Closed-walk bounds for the Kitaev model on a three-coordinated hexagonal net, K = (3, 1, 3)

Spins 1/2, with their three Pauli matrices Γ, sit on an infinite three-coordinated hexagonal net. Its 3D cell has twelve sites (A1 to A12), and A4(0,0,1) is A4 shifted by (0,0,1) cells. Each cell's 18 bonds form three symmetry classes:
class 1, K₁ = 3: A1–A2, A3–A4(0,0,1), A5–A6, A7–A8(0,0,1), A9–A12, A10–A11 (making dimers)
class 2, K₂ = 1: A1–A11(0,−1,−1), A2–A9(1,0,1), A3–A5, A4–A7, A6–A8, A10–A12(1,1,0) (making dimers)
class 3, K₃ = 3: A1–A4, A2–A3, A5–A10, A6–A11(0,0,−1), A7–A12, A8–A9 (making dimers)
A site uses a different Γ for each of its bonds in H = Σ K ΓᵢΓⱼ. Bound the ground-state energy per site, e, without assuming a flux sector.

Bounds are rounded outwards (lower ones down, upper ones up). Gaps come from the printed bounds.

Kitaev's mapping turns H into free Majorana fermions with conserved bond signs uᵢⱼ = −uⱼᵢ = ±1. For the best signs, e = −⟨|ε|⟩/2, averaged over the eigenvalues ε of Mᵢⱼ = iKuᵢⱼ. Row sums show |ε| ≤ 7. The moments μₙ = ⟨εⁿ⟩ count closed walks, and odd loops cancel against their reverses. Let w₁, w₂, w₃, w₄, w₅, w₆, w₇ be the mean product of iu around these loops, from −1 (π flux) to 1:
w₁: A5–A6–A8–A9–A12–A7–A8(0,0,1)–A6(0,0,1)–A11–A10, six decagons a cell
w₂: A1–A2–A3–A5–A6–A8–A9–A12–A7–A4, six decagons a cell
w₃: A3–A5–A6–A8–A9–A12–A7–A8(0,0,1)–A9(0,0,1)–A12(0,0,1)–A7(0,0,1)–A4(0,0,1), six dodecagons a cell
w₄: A1–A2–A3–A5–A6–A8–A7(0,0,−1)–A12(0,0,−1)–A9(0,0,−1)–A8(0,0,−1)–A6(0,0,−1)–A5(0,0,−1)–A3(0,0,−1)–A4, six 14-site loops a cell
w₅: A1–A4–A7–A8(0,0,1)–A9(0,0,1)–A12(0,0,1)–A7(0,0,1)–A4(0,0,1)–A1(0,0,1)–A11(0,−1,0)–A10(0,−1,0)–A5(0,−1,0)–A6(0,−1,0)–A11(0,−1,−1), six 14-site loops a cell
w₆: A1–A4–A7–A8(0,0,1)–A6(0,0,1)–A5(0,0,1)–A3(0,0,1)–A2(0,0,1)–A1(0,0,1)–A11(0,−1,0)–A10(0,−1,0)–A5(0,−1,0)–A6(0,−1,0)–A11(0,−1,−1), twelve 14-site loops a cell
w₇: A1–A2–A3–A5–A6–A8–A7(0,0,−1)–A4(0,0,−1)–A3(0,0,−2)–A2(0,0,−2)–A9(1,0,−1)–A12(1,0,−1)–A10(0,−1,−1)–A11(0,−1,−1), six 14-site loops a cell
With ΣK² = 19 at A1,
  μ₂ = 19
  μ₄ = 559
  μ₆ = 18631
  μ₈ = 661087
  μ₁₀ = 24383719 + 65610w₁ + 21870w₂
  μ₁₂ = 923727727 + 9132912w₁ + 3254256w₂ + 236196w₃
  μ₁₄ = 35690213431 + 796925304w₁ + 300668760w₂ + 39680928w₃ + 826686w₄ + 826686w₅ + 551124w₆ + 91854w₇

Cauchy–Schwarz gives e ≥ −√μ₂/2 ≥ −2.1795. An even polynomial that touches t = |ε| from above at 3 and 6 uses more:
  32076 + 6075t² − 108t⁴ + t⁶ − 26244t = (t − 3)²(t − 6)²(99 + 18t + t²) ≥ 0.
Averaging gives 26244⟨|ε|⟩ ≤ 105760 for any flux. So e ≥ −13220/6561 > −2.0150.

For a trial sector, take u = 1 along each bond as listed, but −1 on A10–A11, A2–A9(1,0,1) and A5(0,1,0)–A10(0,1,0), repeated by (1,2,0), (1,0,0) and (0,0,1). Then w₁ = 1, w₂ = 1, w₃ = 1, w₄ = 1, w₅ = 1, w₆ = 1 and w₇ = 1, and this sector has μ₄ = 559 and μ₆ = 18631. Hölder's inequality gives e ≤ −√(μ₂³/μ₄)/2 ≤ −1.7514, and polynomials under |ε| of degree 8, 12, 16, 20 and 32 give −1.8773, −1.9189, −1.9346, −1.9440 and −1.9541. An uncertified band sum is −1.9602.

Any even polynomial above |ε| on [0, 7] bounds e from below once every loop is given its worst flux. A linear program picks one of each degree, and Sturm's theorem checks it. The last two columns describe the uncertified optimum, and like the gap they use the loop relations.
degree | loop types | e ≥ | with loop relations | relative gap to −1.9541 | touches at t | w₁, w₂, w₃, w₄
2 | 0 | −2.1795 | −2.1795 | 12% | 4.4 | –
4 | 0 | −2.0744 | −2.0744 | 6.2% | 3.5, 7.0 | –
6 | 0 | −2.0092 | −2.0092 | 2.8% | 2.5, 5.9 | –
8 | 0 | −1.9933 | −1.9933 | 2.0% | 2.1, 5.5, 7.0 | –
10 | 2 | −1.9824 | −1.9824 | 1.4% | 1.8, 4.8, 6.3 | 1, 1
12 | 3 | −1.9775 | −1.9766 | 1.2% | 1.6, 4.2, 6.0, 7.0 | 1, 1, 1
14 | 7 | −1.9722 | −1.9713 | 0.88% | 1.4, 3.6, 5.6, 6.6 | 1, 1, 1, 1
16 | 14 | −1.9702 | −1.9689 | 0.76% | 1.3, 3.3, 5.3, 6.3, 7.0 | 1, 1, 1, 1
18 | 39 | −1.9685 | −1.9670 | 0.66% | 1.2, 3.1, 4.9, 5.9, 6.7 | 1, 1, 1, 1
20 | 89 | −1.9679 | −1.9658 | 0.60% | 1.1, 2.9, 4.5, 5.7, 6.5, 7.0 | 1, 1, 1, 1
Loops of types 1 and 2 merge into one of type 3, whose sign is their product. That relation requires w₁ + w₂ − w₃ ≤ 1. Without the relations, the optimum at degree 12 has w₁ = 1, w₂ = 1 and w₃ = −1, which makes the left side 3.

The best lower bound is the table's entry for degree 20 with loop relations, from a separate polynomial that isn't printed. So −1.9658 ≤ e ≤ −1.9541. The 0.0117 between the bounds is too wide for this energy argument to fix the sign of w₁, w₂ or w₃. Only w₁, w₂ and w₃ were tested in this way.